Lehmann's bounds on three ¹A₁ levels of Be₂H⁷⁺ (isosceles triangle with apex angle 30°, R = 0.8 bohr)

Two electrons move in the continuum around fixed nuclei: Be(1) and Be(2) are each a distance R from H, at an angle of 30°, where R = 0.8. In atomic units Ĥ = h₁ + h₂ + 1/r₁₂, with h = −∇²/2 − 4/r_Be(1) − 1/r_H − 4/r_Be(2). Energies omit the nuclear repulsion, 16/0.4141 + 2·4/0.8 ≈ 48.64. The point group is C2v, with Be(1) at (0, 0.21, −0.09), H at (0, 0, 0.69) and Be(2) at (0, −0.21, −0.09). In the sector ¹A₁ (totally symmetric), the levels are E₀ ≤ E₁ ≤ …, with each multiplet counted once. Enclose the lowest few together.

Energy bounds are rounded outwards (lower ones and ρ down, upper ones up), and certified gaps are rounded up. Heights above E₀ and their percentages come from the printed bounds.

The states of h below −3.2 are counted by the eigenvalues above 1 of its Birman–Schwinger kernel. Expanding that in 1518 Sturmians, with a bound on the rest, shows that eigenvalue number 15 is at most 0.918, so there are only 14: 7×a₁ + 3×b₂ + 3×b₁ + a₂. Gaussian orbitals |i⟩ approximate those, and 3×b₂ + 3×b₁ + 5×a₁ + a₂ more allow for correlation. Bounds on their residuals prove h ≥ Σ eᵢ|i⟩⟨i| − 3.2(1 − P), where P projects on all 26. These are the main ones used below, with their radius about the centre of charge, their mean inverse distance from each kind of centre (which shows where they sit) and their e:

orbital | √⟨r²⟩ | ⟨1/r_Be(1)⟩ | ⟨1/r_H⟩ | e
1a₁ | 0.362 | 3.77 | 1.29 | −20.455
2a₁ | 0.741 | 1.63 | 1.95 | −8.804
3a₁ | 1.0 | 1.40 | 0.92 | −7.022
4a₁ | 1.2 | 1.06 | 1.20 | −4.717
5a₁ | 1.3 | 0.96 | 0.87 | −4.355
6a₁ | 1.7 | 0.82 | 0.86 | −4.081
7a₁ | 2.0 | 0.72 | 0.55 | −3.500

Without repulsion a configuration has its bare energy, the sum of its e. A state with an electron outside P is only known to lie above −20.455 − 3.2 = −23.655, a ceiling on every bound from these orbitals. Bazley's projection restores part of the repulsion: by Cauchy–Schwarz, 1/r₁₂ is at least the operator that is (Q r₁₂ Q)⁻¹ on a set Q of configurations and 0 elsewhere, so that replacement lowers every level.

Alone in Q, a configuration is lifted by 1/⟨r₁₂⟩, which is less than its true ⟨1/r₁₂⟩, while the others stay at their bare energies. The lowest few are:

sector | configuration | bare | ⟨r₁₂⟩ | bare + 1/⟨r₁₂⟩ | ⟨1/r₁₂⟩
¹A₁ | (1a₁)² | −20.455 − 20.455 = −40.910 | 0.4543 | −38.71 | 2.90
¹A₁ | 1a₁ 2a₁ | −20.455 − 8.804 = −29.259 | 0.7412 | −27.91 | 1.76
¹A₁ | 1a₁ 3a₁ | −20.455 − 7.022 = −27.477 | 0.9794 | −26.46 | 1.42
¹A₁ | 1a₁ 4a₁ | −20.455 − 4.717 = −25.172 | 1.168 | −24.32 | 1.06
¹A₁ | 1a₁ 5a₁ | −20.455 − 4.355 = −24.810 | 1.262 | −24.02 | 0.967
¹A₁ | 1a₁ 6a₁ | −20.455 − 4.081 = −24.536 | 1.589 | −23.91 | 0.850
¹A₁ | 1a₁ 7a₁ | −20.455 − 3.500 = −23.955 | 1.928 | −23.44 | 0.721

That projection supplies a ρ ≤ Eₙ. Take the lowest n Ritz functions ψ of K correlated Gaussians, with upper bounds λ and residuals r = (Ĥ − λ)ψ. If their matrix of (Ĥ − x)(Ĥ − ρ) has k negative eigenvalues, then at least k levels lie between x and ρ, so Eₙ₋ₖ > x. That is Lehmann's bound. Even with half its kinetic energy, h is certified to stay above −30. So with T the electrons' kinetic energy and any s > 0, Ĥ + c ≥ (T + s)/2 for c = 60 + s/2. Dividing the product by Ĥ + c gives a weighted bound, in which (ρ + c)μ takes the place of ‖r‖² when x is near λ, for a certified μ ≥ 2⟨r|(T + s)⁻¹|r⟩. For comparison, "one by one" estimates the gap from applying that to single functions from the top down, each taking as its ρ the better of the result for the level above and Bazley's bound on it.

¹A₁ has 12·13/2 (a₁⊗a₁) + 6·7/2 (b₂⊗b₂) + 6·7/2 (b₁⊗b₁) + 2·3/2 (a₂⊗a₂) = 123 configurations. With Q made from the lowest orbitals:

orbitals | size of Q | E₀ ≥ | E₁ ≥ | E₂ ≥ | E₃ ≥
1 | 1 | −38.709 | −29.259 | −27.477 | −25.172
2 | 2 | −38.655 | −29.259 | −27.477 | −25.172
3 | 4 | −38.640 | −27.900 | −27.477 | −25.172
4 | 5 | −38.631 | −27.899 | −27.477 | −25.172
6 | 10 | −38.566 | −27.895 | −26.392 | −25.172
9 | 18 | −38.563 | −27.879 | −26.387 | −24.810
14 | 41 | −38.541 | −27.826 | −26.342 | −24.300
20 | 76 | −38.493 | −27.728 | −26.329 | −24.238
26 | 123 | −38.295 | −27.667 | −26.193 | −24.216

Take n = 3, ρ = −24.216, s = 20 and c = 70. In brackets is each Ritz value's gap to its weighted lower bound, with both rounded outwards:

K | λ₀ | λ₁ | λ₂ | seconds
12 | −38.023 (0.669) | −27.433 (3.339) | −26.028 (3.913) | 0.4
24 | −38.100 (0.109) | −27.560 (0.919) | −26.111 (1.022) | 0.9
48 | −38.110 (0.029) | −27.591 (0.174) | −26.129 (0.200) | 2.5
96 | −38.1135 (0.0037) | −27.596 (0.028) | −26.133 (0.036) | 7.9
192 | −38.11393 (0.00037) | −27.5972 (0.0032) | −26.1341 (0.0042) | 28
384 | −38.113966 (0.000062) | −27.59728 (0.00061) | −26.13424 (0.00072) | 110

At K = 384, the certified gaps compare with the estimates from the matrix's diagonal alone:

level | ‖r‖²/(ρ − λ) | unweighted gap | μ(ρ + c)/(ρ − λ) | weighted gap | one by one
E₀ | 2.43/13.897966 ≈ 0.17 | 0.18 | 1.84×10⁻⁵·45.784/13.897966 ≈ 6.1×10⁻⁵ | 0.000062 | 7.4×10⁻⁵
E₁ | 2.85/3.38128 ≈ 0.84 | 0.85 | 4.44×10⁻⁵·45.784/3.38128 ≈ 0.00060 | 0.00061 | 0.0013
E₂ | 2.74/1.91824 ≈ 1.4 | 1.5 | 2.97×10⁻⁵·45.784/1.91824 ≈ 0.00071 | 0.00072 | 0.00071

level | leading configurations (uncertified) | best enclosure | height above E₀
E₀ | (1a₁)² over 99% | [−38.114028, −38.113966] | —
E₁ | 1a₁ 2a₁ 98% | [−27.59789, −27.59728] | [10.516076, 10.516748] (±0.0032%)
E₂ | 1a₁ 3a₁ 97% | [−26.13496, −26.13424] | [11.979006, 11.979788] (±0.0033%)